The order of the levels of a one-electron model of Po²⁺

In the continuum in three dimensions, H = −½∇² + V(r) in atomic units, with V(r) = −(3 + 81/(1 + 4.5(e^(1.4r) − 1)))/r. The parameters are round model values. A level's label starts with its number of radial nodes plus ℓ + 1. In what order do the bound levels come, as 82 spin-½ particles fill them, and how short a proof does each step have?

Bounds are rounded outwards (lower ones down, upper ones up), and each staircase's heights away from the curve that it bounds, sometimes with an extra margin. Gaps between levels come from the printed numbers.

At a fixed energy ε, w = √r times the radial function obeys w″ = Qw in the variable ln r, with Q = (ℓ + ½)² + 2r²(V − ε). By Sturm's theorem its zeros count the sector's levels below ε, and raising Q can only remove zeros. So a staircase above Q can prove that one level is below ε, and a staircase below Q that the next is above. The table lists consecutive levels from a validated integration, leaving out the deepest, with the running number of states. It then gives the gap to the next level, between the middles of their intervals and relative to the lower one's binding energy, a separating ε, and the fewest steps found for the two staircases, with at most 60 each and round radii.

level | E between | states | gap | ε | steps
4d | −19.22 and −19.21 | 46 | 52% | −12 | 13 + 8
4f | −9.196 and −9.195 | 60 | 27% | – | none found
5s | −6.757 and −6.756 | 62 | 21% | – | none found
5p | −5.326 and −5.325 | 68 | 46% | −3.6 | 26 + 33
5d | −2.873 and −2.872 | 78 | 50% | −2.2 | 35 + 30
6s | −1.429 and −1.428 | 80 | 26% | – | none found
6p | −1.053 and −1.052 | 86 | 48% | −0.7 | 21 + 23
6d | −0.5517 and −0.5516 | 96 | 5.8% | – | none found
7s | −0.5197 and −0.5196 | 98 | 5.1% | – | none found
5f | −0.4931 and −0.4930 | 112 | – | – | –
In this model the 82 particles leave four places free in 6p.

Two of these pairs of staircases are written out below. On a step of height ±k², let a be k times its length in ln r. Then y = w′/w becomes k(y + k tanh a)/(k + y tanh a) for +k², and k(y − k tan a)/(k + y tan a) for −k². A finite first step starts w at y = k, and the last step adds a zero if it's entered with y < −k. A wall is an infinitely high step, which starts w at zero or ends the count. Each row gives the radius where a step ends, its height (proved in interval arithmetic), a, the new y and the zeros so far. The proof itself uses unrounded a and y.

For 4d < −12, Q = 6.25 − 6r + 24r² − 324r/(9e^(1.4r) − 7), and a staircase above Q must give at least two zeros:
r | height | a | y | zeros
0.034 | 6.26 | – | 2.502 | 0
0.053 | 1.56 | 0.5545 | 1.558 | 0
0.07 | −0.37 | 0.1692 | 1.012 | 0
0.087 | −1.8 | 0.2917 | 0.4964 | 0
0.105 | −2.99 | 0.3252 | −0.07892 | 0
0.13 | −4.04 | 0.4293 | −1.017 | 0
0.2 | −5.21 | 0.9833 | −13.44 | 0
0.4 | −7.11 | 1.848 | −0.2179 | 1
0.49 | −5.53 | 0.4772 | −1.506 | 1
0.59 | −3.03 | 0.3233 | −2.942 | 1
0.74 | 1.9 | 0.3122 | −7.126 | 1
1.2 | 24.2 | 2.378 | 5.404 | 2
∞ | wall | – | – | 2

For 4f > −12, Q = 12.25 − 6r + 24r² − 324r/(9e^(1.4r) − 7), and a staircase below Q must give no zeros:
r | height | a | y | zeros
0.095 | 2.51 | – | 1.584 | 0
0.13 | 0.78 | 0.2770 | 1.228 | 0
0.165 | −0.41 | 0.1527 | 0.8721 | 0
0.205 | −1.28 | 0.2456 | 0.4932 | 0
0.43 | −1.92 | 1.026 | −1.131 | 0
0.54 | −0.67 | 0.1864 | −1.738 | 0
0.71 | 1.62 | 0.3484 | −2.418 | 0
∞ | 6.8 | – | k ≈ 2.608 | 0

For 6p < −0.7, Q = 2.25 − 6r + 1.4r² − 324r/(9e^(1.4r) − 7), and a staircase above Q must give at least five zeros:
r | height | a | y | zeros
0.013 | 2.3 | – | 1.517 | 0
0.019 | 0.3 | 0.2079 | 1.039 | 0
0.0245 | −0.6 | 0.1969 | 0.6979 | 0
0.031 | −1.3 | 0.2683 | 0.3290 | 0
0.037 | −2.1 | 0.2564 | −0.04803 | 0
0.045 | −2.8 | 0.3275 | −0.6227 | 0
0.055 | −3.6 | 0.3807 | −1.591 | 0
0.099 | −4.6 | 1.261 | 6.300 | 1
0.125 | −7.9 | 0.6554 | 1.520 | 1
0.155 | −9.3 | 0.6560 | −0.5981 | 1
0.285 | −10.6 | 1.983 | 4.822 | 2
0.92 | −13.7 | 4.338 | −1.064 | 3
1.15 | −12.5 | 0.7889 | −6.634 | 3
2 | −8.7 | 1.632 | 1.100 | 4
2.4 | −7.1 | 0.4858 | −0.2521 | 4
2.75 | −5.8 | 0.3278 | −1.111 | 4
3.2 | −3.9 | 0.2993 | −2.081 | 4
3.8 | −1 | 0.1719 | −3.530 | 4
4.6 | 4.1 | 0.3869 | −7.792 | 4
6.9 | 27.5 | 2.126 | 6.067 | 5
∞ | wall | – | – | 5

For 6d > −0.7, Q = 6.25 − 6r + 1.4r² − 324r/(9e^(1.4r) − 7), and a staircase below Q must give at most three zeros:
r | height | a | y | zeros
0.037 | 1.1 | – | 1.049 | 0
0.045 | 0.3 | 0.1072 | 0.9193 | 0
0.053 | −0.5 | 0.1157 | 0.7272 | 0
0.061 | −1.2 | 0.1540 | 0.5051 | 0
0.071 | −2 | 0.2147 | 0.1826 | 0
0.083 | −2.9 | 0.2659 | −0.2733 | 0
0.094 | −3.7 | 0.2394 | −0.7695 | 0
0.11 | −4.6 | 0.3371 | −1.740 | 0
0.14 | −6.1 | 0.5956 | −6.534 | 0
0.25 | −9.2 | 1.759 | 0.7640 | 1
0.31 | −10.1 | 0.6836 | −1.526 | 1
0.74 | −11 | 2.886 | −0.5878 | 2
1.3 | −10.5 | 1.826 | 6.982 | 3
1.55 | −7.9 | 0.4944 | 2.337 | 3
1.8 | −6.7 | 0.3871 | 0.9373 | 3
2.05 | −5.6 | 0.3078 | 0.1644 | 3
2.3 | −4.6 | 0.2468 | −0.3688 | 3
2.6 | −3.6 | 0.2326 | −0.8578 | 3
3 | −2.4 | 0.2217 | −1.379 | 3
3.5 | −0.8 | 0.1379 | −1.912 | 3
4.1 | 1.4 | 0.1872 | −2.416 | 3
5.3 | 4.7 | 0.5566 | −3.023 | 3
∞ | 13.6 | – | k ≈ 3.688 | 3